An angle-dependent inverse-square term in three dimensions

(a) In polar coordinates in three dimensions, let K = −∇² − 4/r + V(θ)/r² with V = −cos θ − 10 cos²θ (ħ²/2m = 1). Decide whether K is bounded below, and if so enclose its lowest energy E₀.
(b) As in (a), with V = −6 cos θ − 10 cos²θ.
(c) As in (a), with V = −10 cos θ − 10 cos²θ.

Bounds are rounded outwards (lower ones down, upper ones up). Gaps and percentages come from the rounded numbers as printed.

(a) Let Λ be the lowest level of the angular operator H = L² + V. The radial problem has Λ/r², so by Hardy's inequality K is bounded below if Λ > −1/4, and not if Λ < −1/4. The ground state of H has no node, so work among functions of θ alone. The angular Laplacian is Δψ = ψ″ + ψ′ cot θ, with weight sin θ. With c = cos θ ∈ [−1, 1], V = −10c² − c.

For real W(θ), integrating ‖ψ′ + Wψ‖² by parts gives H = A†A + U, with A = d/dθ + W and U = V + div W − W², where div W = W′ + W cot θ. As A†A ≥ 0, Λ ≥ inf U, and a number lies under U if the difference can be written with no negative term. With W = ac sin θ, U = a²c⁴ + (−a² + 3a − 10)c² − c − a, and inf U is largest near a = 2.62. For W = 3c sin θ,
  div W = 9c² − 3 and W² = 9c² − 9c⁴
  U = 9c⁴ − 10c² − c − 3
  U + 105/16 = 9c⁴ − 10c² − c + 57/16 = 9(c² − 7/12)² + (1/2)(1 − c)² ≥ 0
so Λ ≥ −105/16 > −6.57.

Take ψ = 1 + 3c + 5c², so that ψ′ = (−10c − 3) sin θ. Averaging over the normalized measure, ⟨cⁿ⁺²⟩/⟨cⁿ⟩ = (n + 1)/(n + 3) and odd moments vanish, so ⟨c²⟩ = 1/3, ⟨c⁴⟩ = 1/5 and ⟨c⁶⟩ = 1/7. Then
  norm = ⟨25c⁴ + 30c³ + 19c² + 6c + 1⟩ = 5 + 19/3 + 1 = 37/3
  kinetic = ⟨−100c⁴ − 60c³ + 91c² + 60c + 9⟩ = −20 + 91/3 + 9 = 58/3
  potential = ⟨−250c⁶ − 325c⁵ − 220c⁴ − 79c³ − 16c² − c⟩ = −250/7 − 44 − 16/3 = −1786/21
and Λ ≤ (58/3 − 1786/21)/(37/3) = −1380/259 < −5.32.

So −6.57 ≤ Λ ≤ −5.32, a gap of 23% of Λ's distance from the Hardy limit (5.37). Numerically (uncertified) Λ ≈ −5.615. On the same scale the lower bound misses it by 18%, and the upper by 5.5%. As Λ < −1/4, K is unbounded below: shrinking a state sends its energy to −∞.

(b) With c = cos θ ∈ [−1, 1], V = −10c² − 6c.

With W = (bc + a) sin θ, U = b²c⁴ + 2abc³ + (a² − b² + 3b − 10)c² + (−2ab + 2a − 6)c − a² − b, and inf U is largest near a = 3.01 and b = 0.128. For W = (17c/120 + 3) sin θ,
  div W = 17c²/40 + 6c − 17/120 and W² = −289c⁴/14400 − 17c³/20 − 129311c²/14400 + 17c/20 + 9
  U = 289c⁴/14400 + 17c³/20 − 8569c²/14400 − 17c/20 − 1097/120
  U + 293/30 = (c − 5/6)²[(c + 1)(289c/14400 + 18649/21600) + 1/34560] + (6323/248832 − 3809c/155520) ≥ 0
so Λ ≥ −293/30 > −9.77.

Take ψ = 1 + 6c + 7c², so that ψ′ = (−14c − 6) sin θ. Averaging over the normalized measure, ⟨cⁿ⁺²⟩/⟨cⁿ⟩ = (n + 1)/(n + 3) and odd moments vanish, so ⟨c²⟩ = 1/3, ⟨c⁴⟩ = 1/5 and ⟨c⁶⟩ = 1/7. Then
  norm = ⟨49c⁴ + 84c³ + 50c² + 12c + 1⟩ = 49/5 + 50/3 + 1 = 412/15
  kinetic = ⟨−196c⁴ − 168c³ + 160c² + 168c + 36⟩ = −196/5 + 160/3 + 36 = 752/15
  potential = ⟨−490c⁶ − 1134c⁵ − 1004c⁴ − 420c³ − 82c² − 6c⟩ = −70 − 1004/5 − 82/3 = −4472/15
and Λ ≤ (752/15 − 4472/15)/(412/15) = −930/103 < −9.02.

So −9.77 ≤ Λ ≤ −9.02, a gap of 7.9% of Λ's distance from the Hardy limit (9.48). Numerically (uncertified) Λ ≈ −9.727. On the same scale the lower bound misses it by 0.45%, and the upper by 7.5%. As Λ < −1/4, K is unbounded below: shrinking a state sends its energy to −∞.

(c) With c = cos θ ∈ [−1, 1], V = −10c² − 10c.

With W = a sin θ, U = (a² − 10)c² + (2a − 10)c − a², and inf U is largest near a = 3.44. For W = (55/16) sin θ,
  div W = 55c/8 and W² = 3025/256 − 3025c²/256
  U = 465c²/256 − 25c/8 − 3025/256
  U + 79/6 = 465c²/256 − 25c/8 + 1037/768 = (465/256)(c − 80/93)² + 49/7936 ≥ 0
so Λ ≥ −79/6 > −13.17.

Take ψ = 1 + 10c + 12c², so that ψ′ = (−24c − 10) sin θ. Averaging over the normalized measure, ⟨cⁿ⁺²⟩/⟨cⁿ⟩ = (n + 1)/(n + 3) and odd moments vanish, so ⟨c²⟩ = 1/3, ⟨c⁴⟩ = 1/5 and ⟨c⁶⟩ = 1/7. Then
  norm = ⟨144c⁴ + 240c³ + 124c² + 20c + 1⟩ = 144/5 + 124/3 + 1 = 1067/15
  kinetic = ⟨−576c⁴ − 480c³ + 476c² + 480c + 100⟩ = −576/5 + 476/3 + 100 = 2152/15
  potential = ⟨−1440c⁶ − 3840c⁵ − 3640c⁴ − 1440c³ − 210c² − 10c⟩ = −1440/7 − 728 − 70 = −7026/7
and Λ ≤ (2152/15 − 7026/7)/(1067/15) = −90326/7469 < −12.09.

So −13.17 ≤ Λ ≤ −12.09, a gap of 8.4% of Λ's distance from the Hardy limit (12.9). Numerically (uncertified) Λ ≈ −13.123. On the same scale the lower bound misses it by 0.36%, and the upper by 8.0%. As Λ < −1/4, K is unbounded below: shrinking a state sends its energy to −∞.